Testing second-order perturbation theory for a quadratic-plus-sextic potential in three dimensions

(a) A particle in three dimensions has H = −∇² + V with V = r⁶/4 + 4r² (ħ²/2m = 1). E₀ is its lowest energy with angular momentum ℓ = 1. Let C be the energy through second order in P = r⁶/4. First order is too high and the second-order term is negative, which suggests E₀ ≥ C. Prove or refute this.
(b) As in (a), with ℓ = 2.

Bounds are rounded outwards (lower ones down, upper ones up), and in the proof C is rounded towards E₀. Gaps and percentages come from the rounded numbers as printed.

(a) Writing ψ = rYf(r), with Y a spherical harmonic, makes f a radial function in 5 dimensions, with ∇²f = f″ + 4f′/r and weight r⁴.

Without P the state is φ = e^(−r²), at energy 10. Averaging over the normalized φ², ⟨rⁿ⁺²⟩/⟨rⁿ⟩ = (n + 5)/4, so ⟨r²⟩ = 5/4, ⟨r⁴⟩ = 35/16, ⟨r⁶⟩ = 315/64, ⟨r⁸⟩ = 3465/256, ⟨r¹⁰⟩ = 45045/1024 and ⟨r¹²⟩ = 675675/4096. Then the first order is ⟨r⁶/4⟩ = 315/256. The correction gφ solves −∇²g + 4rg′ = 315/256 − r⁶/4, and matching powers gives g = −r⁶/96 − 9r⁴/256 − 63r²/512. The second order is
  ⟨g(P − 315/256)⟩ = ⟨−r¹²/384 − 9r¹⁰/1024 − 63r⁸/2048 + 105r⁶/8192 + 2835r⁴/65536 + 19845r²/131072⟩ = −225225/524288 − 405405/1048576 − 218295/524288 + 33075/524288 + 99225/1048576 + 99225/524288 = −232155/262144
so C = 10 + 315/256 − 232155/262144 < 10.345.

For real W(r), integrating ‖f′ + Wf‖² by parts gives H = A†A + U, with A = d/dr + W and U = V + div W − W², where div W = W′ + 4W/r (it is enough to treat f that vanish near r = 0). As A†A ≥ 0, E₀ ≥ inf U, and a number lies under U if the difference can be written with no negative term. With W = ar, U = r⁶/4 + (4 − a²)r² + 5a, and inf U is largest near a = 2.22. For W = 9r/4,
  div W = 45/4 and W² = 81r²/16
  U = r⁶/4 − 17r²/16 + 45/4
  U − 52/5 = r⁶/4 − 17r²/16 + 17/20 = (r² − 6/5)²(r²/4 + 377/640) + (7/640)(r² − 2/5)² ≥ 0
so E₀ ≥ 52/5 = 10.4. That exceeds C, so the claim is true here.

Upper bound. The mean energy of any trial state is at least E₀. The state f = e^(−ar²/2) has ⟨rⁿ⁺²⟩/⟨rⁿ⟩ = (n + 5)/(2a), and kinetic energy 5a/2. So ⟨H⟩ = 5a/2 + 315/(32a³) + 10/a, which has a minimum near a = 2.44, and a = 5/2 gives E₀ ≤ 25/4 + 63/100 + 4 = 272/25 = 10.88.

A more flexible state does better. Take f = (1 + r²/2)φ with φ = e^(−3r²/2), so that f′/φ = −3r³/2 − 2r. Averaging over the normalized φ², ⟨rⁿ⁺²⟩/⟨rⁿ⟩ = (n + 5)/6, so ⟨r²⟩ = 5/6, ⟨r⁴⟩ = 35/36, ⟨r⁶⟩ = 35/24, ⟨r⁸⟩ = 385/144 and ⟨r¹⁰⟩ = 5005/864. Then
  norm = ⟨r⁴/4 + r² + 1⟩ = 35/144 + 5/6 + 1 = 299/144
  kinetic = ⟨9r⁶/4 + 6r⁴ + 4r²⟩ = 105/32 + 35/6 + 10/3 = 1195/96
  potential = ⟨r¹⁰/16 + r⁸/4 + 5r⁶/4 + 4r⁴ + 4r²⟩ = 5005/13824 + 385/576 + 175/96 + 35/9 + 10/3 = 139285/13824
and E₀ ≤ (1195/96 + 139285/13824)/(299/144) < 10.848.

So 10.400 ≤ E₀ ≤ 10.848, a gap of 4.1% of the height above the bottom of the well. Numerically (uncertified) E₀ ≈ 10.8399. On the same scale the lower bound misses it by 4.1%, and the upper bounds 10.880 and 10.848 by 0.37% and 0.075%. C ≈ 10.3449 lies below the numerical E₀ by 4.6% of that scale.

(b) Writing ψ = r²Yf(r), with Y a spherical harmonic, makes f a radial function in 7 dimensions, with ∇²f = f″ + 6f′/r and weight r⁶.

Without P the state is φ = e^(−r²), at energy 14. Averaging over the normalized φ², ⟨rⁿ⁺²⟩/⟨rⁿ⟩ = (n + 7)/4, so ⟨r²⟩ = 7/4, ⟨r⁴⟩ = 63/16, ⟨r⁶⟩ = 693/64, ⟨r⁸⟩ = 9009/256, ⟨r¹⁰⟩ = 135135/1024 and ⟨r¹²⟩ = 2297295/4096. Then the first order is ⟨r⁶/4⟩ = 693/256. The correction gφ solves −∇²g + 4rg′ = 693/256 − r⁶/4, and matching powers gives g = −r⁶/96 − 11r⁴/256 − 99r²/512. The second order is
  ⟨g(P − 693/256)⟩ = ⟨−r¹²/384 − 11r¹⁰/1024 − 99r⁸/2048 + 231r⁶/8192 + 7623r⁴/65536 + 68607r²/131072⟩ = −765765/524288 − 1486485/1048576 − 891891/524288 + 160083/524288 + 480249/1048576 + 480249/524288 = −760221/262144
so C = 14 + 693/256 − 760221/262144 < 13.81.

For real W(r), integrating ‖f′ + Wf‖² by parts gives H = A†A + U, with A = d/dr + W and U = V + div W − W², where div W = W′ + 6W/r (it is enough to treat f that vanish near r = 0). With W = ar, U = r⁶/4 + (4 − a²)r² + 7a, and inf U is largest near a = 2.37. For W = 5r/2,
  div W = 35/2 and W² = 25r²/4
  U = r⁶/4 − 9r²/4 + 35/2
  U − 89/6 = r⁶/4 − 9r²/4 + 8/3 = (1/4)r²(r² − 2)² + (r² − 13/8)² + 5/192 ≥ 0
so E₀ ≥ 89/6 > 14.83. That exceeds C, so the claim is true here.

Upper bound. The state f = e^(−ar²/2) has ⟨rⁿ⁺²⟩/⟨rⁿ⟩ = (n + 7)/(2a), and kinetic energy 7a/2. So ⟨H⟩ = 7a/2 + 693/(32a³) + 14/a, which has a minimum near a = 2.60, and a = 5/2 gives E₀ ≤ 35/4 + 693/500 + 28/5 = 1967/125 < 15.74.

So 14.83 ≤ E₀ ≤ 15.74, a gap of 5.8% of the height above the bottom of the well. Numerically (uncertified) E₀ ≈ 15.654. On the same scale the lower bound misses it by 5.3%, and the upper by 0.55%. C ≈ 13.807 lies below the numerical E₀ by 12% of that scale.